The monomer–dimer gas on a three-dimensional net with coordination 6 and 7

The infinite net has sites A, B and C in each cell (r₁,r₂,r₃). The bonds are A–B, A–B(1,0,0), A–B(0,0,−1), A–C, A–C(1,0,0), A–C(0,0,−1), A–C(1,0,−1), B–C(0,−1,0), B–C(1,−1,0), B–C(0,−1,−1) and their translates, where a bare letter means cell 0. Dimers cover bonds, no two sharing a site, with activity z = 1. Bound the pressure p = lim (ln Z)/N per site.

Bounds are rounded outwards (lower ones down, upper ones up), and the gaps between them come from the printed numbers.

By Heilmann–Lieb the matching polynomial's roots are real, with squares x ≤ 4(7 − 1) = 24. So p is the mean of g(x) = ½ ln(1 + x), whose derivatives alternate in sign. By Godsil, ⟨xᵏ⟩ counts closed walks of length 2k on the tree of self-avoiding paths.

From A or C, the paths of 1, 2, … steps number 7, 39, 222, 1222, 6740, and the closed walks of 2, 4, … steps 7, 7² + 3×5 + 4×6 = 88, 7³ + 2×7×39 + 3×5² + 4×6² + 222 = 1330, then 22046 and 386350.
From B, the paths of 1, 2, … steps number 6, 36, 204, 1120, 6216, and the closed walks of 2, 4, … steps 6, 6² + 6×6 = 72, 6³ + 2×6×36 + 6×6² + 204 = 1068, then 17548 and 306140.
With 15 rings of 4 bonds per cell, the mean first departs from that on the tree of all non-reversing paths at k = 4: 61760/3 − 8×15/3 = 61640/3.

For k = 0, 1, …, the moments mₖ = ⟨xᵏ⟩ begin 1, 20/3, 248/3, 3728/3, 61640/3, 1078840/3, 19609760/3, 122057840. The means of (24 − x)xᵏ begin 52/3, 232/3, 2224/3, 27832/3, 400520/3, 6282400/3.

A Gauss, Radau or Lobatto rule replaces the spectrum by a few weighted nodes with the same moments up to order K, fixing none, one or both ends of x's range as nodes. The others are the roots of a polynomial that is orthogonal under the weight which vanishes at those ends. The rule integrates a Hermite interpolant of g, whose remainder has one sign, so rules with a node at 0 give lower bounds and the others upper bounds.
K = 1: Lobatto gives (13/18) g(0) + (5/18) g(24), so p ≥ 0.447.
   Gauss gives g(20/3), so p ≤ 1.019.
K = 2: Radau gives (43/93) g(0) + (50/93) g(62/5), so p ≥ 0.697.
   Radau gives (338/381) g(58/13) + (43/381) g(24) ≈ 0.753 + 0.182, so p ≤ 0.935.
K = 3: Lobatto gives (161/417) g(0) + 0.5597 g(278/29) + (34/627) g(24) ≈ 0 + 0.660 + 0.087, so p ≥ 0.747.
   Gauss, from the roots of 43x² − 778x + 1632, gives 0.6796 g(2.422) + 0.3204 g(15.67) ≈ 0.418 + 0.451, so p ≤ 0.869.
K = 4: Radau, from the roots of 136x² − 3211x + 14466, gives (717/2411) g(0) + 0.4930 g(6.061) + 0.2096 g(17.55) ≈ 0 + 0.4818 + 0.3061, so p ≥ 0.787.
   Radau, from the roots of 644x² − 9701x + 15738, gives 0.60266 g(1.8493) + 0.36938 g(13.21) + 0.027961 g(24) ≈ 0.316 + 0.490 + 0.045, so p ≤ 0.851.
K = 5: Lobatto, from the roots of 23607x² − 484723x + 1814629, gives 0.2633 g(0) + 0.46402 g(4.925) + 0.25761 g(15.61) + 0.015026 g(24) ≈ 0 + 0.4128 + 0.3619 + 0.0242, so p ≥ 0.798.
   Gauss, from the roots of 19359x³ − 564787x² + 4008067x − 4088172, gives 0.4935 g(1.221) + 0.3604 g(9.239) + 0.1461 g(18.71) ≈ 0.197 + 0.419 + 0.218, so p ≤ 0.834.
K = 6: Radau, from the roots of 1022043x³ − 35421135x² + 343906645x − 811879360, gives 0.2183 g(0) + 0.40323 g(3.4873) + 0.27126 g(11.699) + 0.1072 g(19.47) ≈ 0 + 0.3027 + 0.3447 + 0.1618, so p ≥ 0.809.
   Radau, from the roots of 8601735x³ − 224415411x² + 1381180529x − 1168028792, gives 0.4488 g(1.003) + 0.35592 g(7.8612) + 0.18704 g(17.226) + 0.008196 g(24) ≈ 0.1559 + 0.3883 + 0.2715 + 0.0132, so p ≤ 0.829.

Gaps are relative to the last row's midpoint, p ≈ 0.819, and K = 9 is skipped.
K | p ≥ | p ≤ | gap/p
6 | 0.809 | 0.829 | 2.4%
7 | 0.812 | 0.824 | 1.5%
8 | 0.8153 | 0.8221 | 0.83%
10 | 0.8174 | 0.8198 | 0.29%
These rules and 10 exact moments took 2 s. The Mayer series begins 10/3 − 62/3 + 1864/9 − 7705/3 ≈ −2379, with growing terms. Over a range of z, K = 8 gives:
z | p ≥ | p ≤
1/4 | 0.40705 | 0.40721
1/2 | 0.5936 | 0.5950
1 | 0.8153 | 0.8221
2 | 1.063 | 1.085
4 | 1.328 | 1.377
10 | 1.694 | 1.795

The covered share of the sites is ρ = ⟨zx/(1 + zx)⟩. Its derivatives in x alternate too, and the rules without the top node are Padé approximants. These are the first few.
ρ ≤ 20z/(3 + 20z) ≤ 0.8696
ρ ≥ 100z/(15 + 186z) ≥ 0.4975
ρ ≤ (860z + 4896z²)/(129 + 2334z + 4896z²) ≤ 0.7822
ρ ≥ (2720z + 30492z²)/(408 + 9633z + 43398z²) ≥ 0.6214
ρ ≤ (387180z + 6494708z² + 12264516z³)/(58077 + 1694361z + 12024201z² + 12264516z³) ≤ 0.7353
K = 10 gives 0.689 ≤ ρ ≤ 0.701. The Bethe approximation, which ignores rings, gives p ≈ 0.8175, and that is not excluded by the bounds.